Two bosons on a ring with a barrier

Two bosons (ħ = m = 1) move in the continuum on a ring of circumference 8, with −4 ≤ x ≤ 4, in the potential v(x) = 0.5χ[−0.25, 0.25], where χ is 1 on its interval and 0 elsewhere. They have the softened dipolar repulsion w(r) = 2/(r² + 1)^(3/2) along the chord r = (8/π)|sin(πΔx/8)|. E is the lowest level without flux. What does a flux Φ of half a quantum do?

Bounds, including those on w and one-particle levels, are rounded outwards (lower ones down, upper ones up). Tabulated gaps come from the printed numbers.

The lowest one-particle levels are:
Φ | orbital | free wavenumber | energy to first order in v | certified at least
0 | 1 | 0 | 0 + 0.031 | 0.023
0 | 2, 3 | ±(1/4)π | 0.308 + 0.031 ± 0.030 | 0.309, 0.368
0 | 4, 5 | ±(1/2)π | 1.234 + 0.031 ± 0.028 | 1.236, 1.294
½ | 1, 2 | ±(1/8)π | 0.077 + 0.031 ± 0.031 | 0.077, 0.130
Dropping w gives E ≥ 2 × 0.023 = 0.046, and w ≥ w(8/π) ≥ 0.097 raises that to 0.143.

A preliminary trial state gives E ≤ 0.36. Bazley's inequality w ≥ P[P(w + c)⁻¹P]⁻¹P − c holds for any projection P and shift c > 0. If P keeps the orbital products with energy under the cutoff 0.36 + c, all others stay at or above 0.36, and a finite matrix gives the bound. For the orbitals (1,1) alone, ⟨w⟩ ≈ 0.544 would become 1/2.071 − 0.2 ≈ 0.283 at c = 0.2. The cutoff 0.56 keeps (1,1), (1,2) and (1,3), where 1/(w + 0.2) ≈ [[2.071, 0, −0.223], [0, 1.360, 0], [−0.223, 0, 1.464]]. From unrounded entries and orbital energies, H becomes [[0.3385, 0, 0.0746], [0, 0.8681, 0], [0.0746, 0, 0.8863]], which gives 0.328. The final trial state's main configurations in the first eight orbitals have these uncertified weights.
orbitals | energy | in that matrix's lowest state | in the final trial state
(1,1) | 2 × 0.023 = 0.046 | 0.9824 | 0.8131
(2,2) | 2 × 0.309 = 0.618 | left out | 0.1071
(3,3) | 2 × 0.368 = 0.736 | left out | 0.0609
(1,3) | 0.023 + 0.368 = 0.391 | 0.0176 | 0.0183
(4,4) | 2 × 1.236 = 2.472 | left out | 0.0003
(5,5) | 2 × 1.294 = 2.588 | left out | 0.0002
all others | – | under 0.0005 | 0.0001

Rayleigh–Ritz gives upper bounds, and gaps are relative to w's effect, 0.310.
c | cutoff | states | lower | upper | gap | time
0.2 | 0.56 | 3 | 0.32 | 0.58 | 84% | 30 ms
1 | 1.36 | 8 | 0.3547 | 0.3577 | 0.97% | 30 ms
3 | 3.36 | 21 | 0.35598 | 0.35617 | 0.061% | 40 ms
10 | 10.36 | 55 | 0.3560548 | 0.3560599 | 0.0016% | 40 ms
So 0.3560548 ≤ E ≤ 0.3560599. Even without w, the enclosures of the orbital energies would leave a gap of 2.6×10⁻⁶. The trial state has ⟨w⟩ ≈ 0.197 and largest natural occupations 1.655, 0.214, 0.130, 0.001.

The same method encloses the other state.
state | bound without w | main orbitals and weight | lower | upper | minus E
lowest level at Φ = ½ | 0.154 | (1,1), 49% | 0.4808271 | 0.4808304 | [0.1247672, 0.1247756]
The flux raises the ground state by between 0.1247672 and 0.1247756.

Other repulsions give:
w | ground state at Φ = 0 | at Φ = ½ | shift
0.2/(r² + 1)^(3/2) | [0.09806, 0.09808] | [0.21726, 0.21727] | [0.11918, 0.11921]
0.5/(r² + 1)^(3/2) | [0.16065, 0.16067] | [0.28783, 0.28784] | [0.12716, 0.12719]
1/(r² + 1)^(3/2) | [0.24089, 0.24091] | [0.36909, 0.36910] | [0.12818, 0.12821]
3/(r² + 1)^(3/2) | [0.44637, 0.44638] | [0.56882, 0.56883] | [0.12244, 0.12246]